The fifth electron miniband of a CdZnSe/ZnSe superlattice with ten layers in 34.5 nm

At zero in-plane momentum, an electron's envelope u(z) has H = −(d/dz) p (d/dz) + V, with p = (38.1/m) meV nm² for a relative mass m. These model layers repeat without end:

layer | material | d (nm) | V (meV) | m
1 | ZnSe | 2 | 250 | 0.16
2 | Cd0.3Zn0.7Se | 4 | 0 | 0.14
3 | ZnSe | 2 | 250 | 0.16
4 | Cd0.3Zn0.7Se | 6 | 0 | 0.14
5 | ZnSe | 1.5 | 250 | 0.16
6 | Cd0.3Zn0.7Se | 6 | 0 | 0.14
7 | ZnSe | 2 | 250 | 0.16
8 | Cd0.3Zn0.7Se | 4 | 0 | 0.14
9 | ZnSe | 2 | 250 | 0.16
10 | Cd0.3Zn0.7Se | 5 | 0 | 0.14

Enclose miniband 5 for all Bloch vectors, in meV.

All bounds are rounded outwards (lower ones down, upper ones up). Widths, gaps and percentages come from the printed bounds.

A free (Neumann) cut lets u jump, so it can only lower the levels. A hard (Dirichlet) one forces u = 0, and can only raise them. Neither leaves any dependence on the Bloch vector. Cutting all ten interfaces leaves boxes with levels V + p(jπ/d)², from j = 0 if free and j = 1 if hard. Here p ≈ 238.125, 272.14, 238.125, 272.14, 238.125, 272.14, 238.125, 272.14, 238.125, 272.14 and pπ²/d² ≈ 587.5, 167.9, 587.5, 74.61, 1045, 74.61, 587.5, 167.9, 587.5, 107.4. Rounded outwards, the free levels start 0, 0, 0, 0, 0, 74 and the hard ones 75, 75, 108, 168, 168, 299.

Cutting through the middles of layers 1, 3, 5, 7 and 9 leaves five wells.

between layers | lowest free levels ≥ | lowest hard levels ≤
1 and 3 | 55.21, 206.50 | 81.96, 326.19
3 and 5 | 31.85, 126.37 | 46.73, 186.84
5 and 7 | 31.85, 126.37 | 46.73, 186.84
7 and 9 | 55.21, 206.50 | 81.96, 326.19
9 and 1 | 42.44, 161.99 | 59.42, 237.00

Sorted, these put miniband 5 in [55.21, 81.96] and miniband 6 above 126.37, which proves a gap between them.

Each level is certified by a count. A layer's solution with end values u and w gives ⟨H − E⟩ = a(u² + w²) − 2buw, where q = √(|E − V|/p), a = pq cot qd and b = pq/sin qd (hyperbolic if E < V). Adding these forms gives an exact Schur complement, a cyclic matrix in which neighbouring interfaces couple by −b (the last by +b if u is antiperiodic). So the levels below E number Σ ⌊qd/π⌋, over layers with E > V, plus that matrix's negative pivots (Wittrick–Williams).

By Floquet theory the bottom of miniband 5 is the fifth periodic level. At E = 70.29, with p and q unrounded in the later columns:

layer | E − V | q | qd | a | b
1 | −179.71 | 0.8687 | 1.737 | 220.086 | 75.130
2 | 70.29 | 0.5082 | 2.033 | −68.881 | 154.510
3 | −179.71 | 0.8687 | 1.737 | 220.086 | 75.130
4 | 70.29 | 0.5082 | 3.049 | −1494.248 | 1500.635
5 | −179.71 | 0.8687 | 1.303 | 239.840 | 121.366
6 | 70.29 | 0.5082 | 3.049 | −1494.248 | 1500.635
7 | −179.71 | 0.8687 | 1.737 | 220.086 | 75.130
8 | 70.29 | 0.5082 | 2.033 | −68.881 | 154.510
9 | −179.71 | 0.8687 | 1.737 | 220.086 | 75.130
10 | 70.29 | 0.5082 | 2.541 | −201.941 | 244.763

From the interface before layer 1, the diagonal is 18.145, 151.205, 151.205, −1274.162, −1254.408, −1254.408, −1274.162, 151.205, 151.205, 18.145 and the corner entry −244.763. These rounded entries have pivots 18.1, −160, 301, −1293, 487, −1285, 479, 139, −20.0, 2.0, of the same signs as the exact ones, so the count is 0 + 4 = 4 and the bottom is above 70.29.

The top of miniband 5 is the fifth antiperiodic level. At E = 70.93:

layer | E − V | q | qd | a | b
1 | −179.07 | 0.8672 | 1.734 | 219.779 | 75.243
2 | 70.93 | 0.5105 | 2.042 | −70.802 | 155.936
3 | −179.07 | 0.8672 | 1.734 | 219.779 | 75.243
4 | 70.93 | 0.5105 | 3.063 | −1767.459 | 1772.911
5 | −179.07 | 0.8672 | 1.301 | 239.578 | 121.476
6 | 70.93 | 0.5105 | 3.063 | −1767.459 | 1772.911
7 | −179.07 | 0.8672 | 1.734 | 219.779 | 75.243
8 | 70.93 | 0.5105 | 2.042 | −70.802 | 155.936
9 | −179.07 | 0.8672 | 1.734 | 219.779 | 75.243
10 | 70.93 | 0.5105 | 2.553 | −207.967 | 250.107

From the interface before layer 1, the diagonal is 11.812, 148.977, 148.977, −1547.680, −1527.881, −1527.881, −1547.680, 148.977, 148.977, 11.812 and the corner entry 250.107. These rounded entries have pivots 11.8, −330, 223, −1573, 470, −1559, 468, 137, −28.7, −0.77, of the same signs as the exact ones, so the count is 0 + 5 = 5 and the top is below 70.93.

Bisecting on the same count gives the levels for each choice of cut:

cut at | bottom ≥ | top ≤ | excess over the last row's width | time
every interface | 0 | 168 | 2.7×10⁴% | –
every barrier | 55.21 | 81.96 | 4139% | 0.6 s
middle of layer 1 only | 68.37 | 74.05 | 800% | 95 ms on average
middle of layer 2 only | 67.8 | 135.3 | 1.1×10⁴% | –
middle of layer 3 only | 69.26 | 75.52 | 892% | –
middle of layer 4 only | 67.4 | 131.0 | 9979% | –
middle of layer 5 only | 70.297 | 70.928 | none to these digits | –
middle of layer 6 only | 67.4 | 131.0 | 9979% | –
middle of layer 7 only | 69.26 | 75.52 | 892% | –
middle of layer 8 only | 67.8 | 135.3 | 1.1×10⁴% | –
middle of layer 9 only | 68.37 | 74.05 | 800% | –
middle of layer 10 only | 70.2 | 136.4 | 1.0×10⁴% | –
no cut | 70.297 | 70.928 | – | 81 ms

The free cut in layer 1 loses about 1.9 at the bottom. Adding γu² just after it and subtracting γu² just before it changes nothing in the uncut crystal, but makes the bound 68.639 at γ = 290, 70.296 at γ = 590 and 69.848 at γ = 1200 meV nm. These γ are chosen from the uncut crystal's edge state, as about half, once and twice its p(du/dz)/u ≈ 588 there.

With no cut, the bottom is also at most 70.298 and the top at least 70.927, so the width lies in [0.629, 0.631]. Miniband 4 ends in [67.219, 67.220], so the gap below lies in [3.077, 3.079]. Miniband 6 starts in [136.384, 136.385], so the gap above lies in [65.456, 65.458].